The Ising ferromagnet in a field on a three-dimensional net with coordination 5 and 6, from its Lee–Yang zeros

The infinite net has sites A, B, C and D in each cell (r₁,r₂,r₃). The bonds are A–A(1,0,0), A–B, A–C, A–C(0,−1,−1), A–D(0,0,−1), B–B(1,0,0), B–C(0,−1,0), B–D, C–C(1,0,0), C–D, D–D(1,0,0) and their translates, where a bare letter means cell 0. Relative to all spins up, each bond of unlike spins has weight u = e^(−2βJ) = 3/4, and each down spin z = e^(−2βh) = 1/2. Bound p = lim (ln Z)/N per site.

Bounds, including that on the zeros' angle, are rounded outwards (lower ones down, upper ones up). Gaps come from the printed numbers.

By Lee and Yang all zeros lie at z = e^(iθ), so p is the mean of g(x) = ½ ln(1/4 + (1/2)x) over x = 2 − 2cos θ in [0, 4], and g's derivatives alternate in sign. The cluster expansion p = Σ bₖzᵏ gives cₖ = ⟨cos kθ⟩ = −k bₖ, and then ⟨x⟩ = 2 − 2c₁, ⟨x²⟩ = 6 − 8c₁ + 2c₂, and so on.

A cell has two sites of coordination 5 and two sites of coordination 6, eleven bonds, no triangles and nine four-rings. Expanding the density of down spins on Weitz's tree of self-avoiding walks gives, per cell of four sites:
4b₁ = 2u⁵ + 2u⁶, so c₁ ≈ −0.2076
4b₂ = 3u⁸ + 4u⁹ − 4u¹¹ − 5u¹², so c₂ ≈ −0.1367
4b₃ = 6u¹¹ + 14u¹² − 20u¹⁴ − (82/3)u¹⁵ − 14u¹⁶ + 22u¹⁷ + (62/3)u¹⁸, so c₃ ≈ −0.08762
4b₄ = u¹² + 16u¹⁴ + 48u¹⁵ + (21/2)u¹⁶ − 96u¹⁷ − 150u¹⁸ − 88u¹⁹ + 120u²⁰ + 280u²¹ + 106u²² − 144u²³ − (209/2)u²⁴, so c₄ ≈ −0.06215
4b₅ = 4u¹⁵ + 8u¹⁶ + 44u¹⁷ + 174u¹⁸ + 86u¹⁹ − 466u²⁰ − 814u²¹ − 480u²² + 646u²³ + 2082u²⁴ + (7762/5)u²⁵ − 1212u²⁶ − 2528u²⁷ − 696u²⁸ + 1010u²⁹ + (2952/5)u³⁰, so c₅ ≈ −0.03910
4b₆ = u¹⁶ + 18u¹⁸ + 60u¹⁹ + 167u²⁰ + 580u²¹ + 459u²² − 2052u²³ − 4693u²⁴ − 2480u²⁵ + 4397u²⁶ + (38248/3)u²⁷ + 13243u²⁸ − 5860u²⁹ − 27163u³⁰ − 17596u³¹ + 12861u³² + (65876/3)u³³ + 4289u³⁴ − 7360u³⁵ − (10739/3)u³⁶, so c₆ ≈ −0.02328
The next cₖ are about −0.00881, 0.00209.

For k = 0, 1, …, the moments mₖ = ⟨xᵏ⟩ begin 1, 9893/4096, then about 7.38778, 24.7643, 86.8795, 313.127. The means of (4 − x)xᵏ begin 6491/4096, then about 2.27336, 4.78676, 12.1779, 34.3904. These means, and the rules and series below, use the unrounded cₖ.

A Gauss, Radau or Lobatto rule replaces the spectrum by a few weighted nodes with the same moments up to order K, fixing none, one or both ends of x's range as nodes. The others are the roots of a polynomial that is orthogonal under the weight which vanishes at those ends. The rule integrates a Hermite interpolant of g, whose remainder has one sign, so rules with a node at 0 give lower bounds and the others upper bounds.
K = 1: Lobatto gives 0.3962 g(0) + 0.6038 g(4) ≈ −0.275 + 0.245, so p ≥ −0.030.
   Gauss gives g(2.415), so p ≤ 0.189.
K = 2: Radau gives 0.2104 g(0) + 0.7896 g(3.059) ≈ −0.1458 + 0.2275, so p ≥ 0.081.
   Radau gives 0.6177 g(1.435) + 0.3823 g(4) ≈ −0.010 + 0.155, so p ≤ 0.145.
K = 3: Lobatto gives 0.1263 g(0) + 0.5699 g(2.106) + 0.3038 g(4) ≈ −0.0875 + 0.0754 + 0.1232, so p ≥ 0.111.
   Gauss, from the roots of x² − 4.4530x + 3.3675, gives 0.4251 g(0.9656) + 0.5749 g(3.487) ≈ −0.0661 + 0.1983, so p ≤ 0.133.
K = 4: Radau, from the roots of x² − 5.137x + 5.460, gives 0.080613 g(0) + 0.4344 g(1.502) + 0.48494 g(3.635) ≈ −0.0559 + 0.0002 + 0.1761, so p ≥ 0.1204.
   Radau, from the roots of x² − 3.4815x + 1.9738, gives 0.31287 g(0.7129) + 0.45175 g(2.769) + 0.23538 g(4) ≈ −0.0782 + 0.1110 + 0.0954, so p ≤ 0.1282.

Gaps are relative to the last row's midpoint, p ≈ 0.126.
K | p ≥ | p ≤ | gap/p
5 | 0.1237 | 0.1268 | 2.5%
6 | 0.1250 | 0.1262 | 0.95%
7 | 0.12550 | 0.12598 | 0.38%
8 | 0.12570 | 0.12590 | 0.16%
These rules and 8 exact moments took 2 s. Up to K = 1 the lower rules don't beat the trivial p ≥ 0. The cluster expansion begins with about 0.1038 + 0.01708 + 0.003651 + 0.0009711 ≈ 0.1255. Over a range of z, K = 8 gives:
z | p ≥ | p ≤
1/10 | 0.021478 | 0.021479
1/4 | 0.056706 | 0.056708
1/2 | 0.12570 | 0.12590
3/4 | 0.2100 | 0.2146
9/10 | 0.262 | 0.281

The magnetization is M = ⟨(3/4)/(1/4 + (1/2)x)⟩. That function's derivatives have the opposite signs, so the K = 8 rules swap sides and give 0.6903 ≤ M ≤ 0.6935. The lowest node of the upper rule for p, x = 0.3483, proves that zeros come within 0.600 radians of z = 1.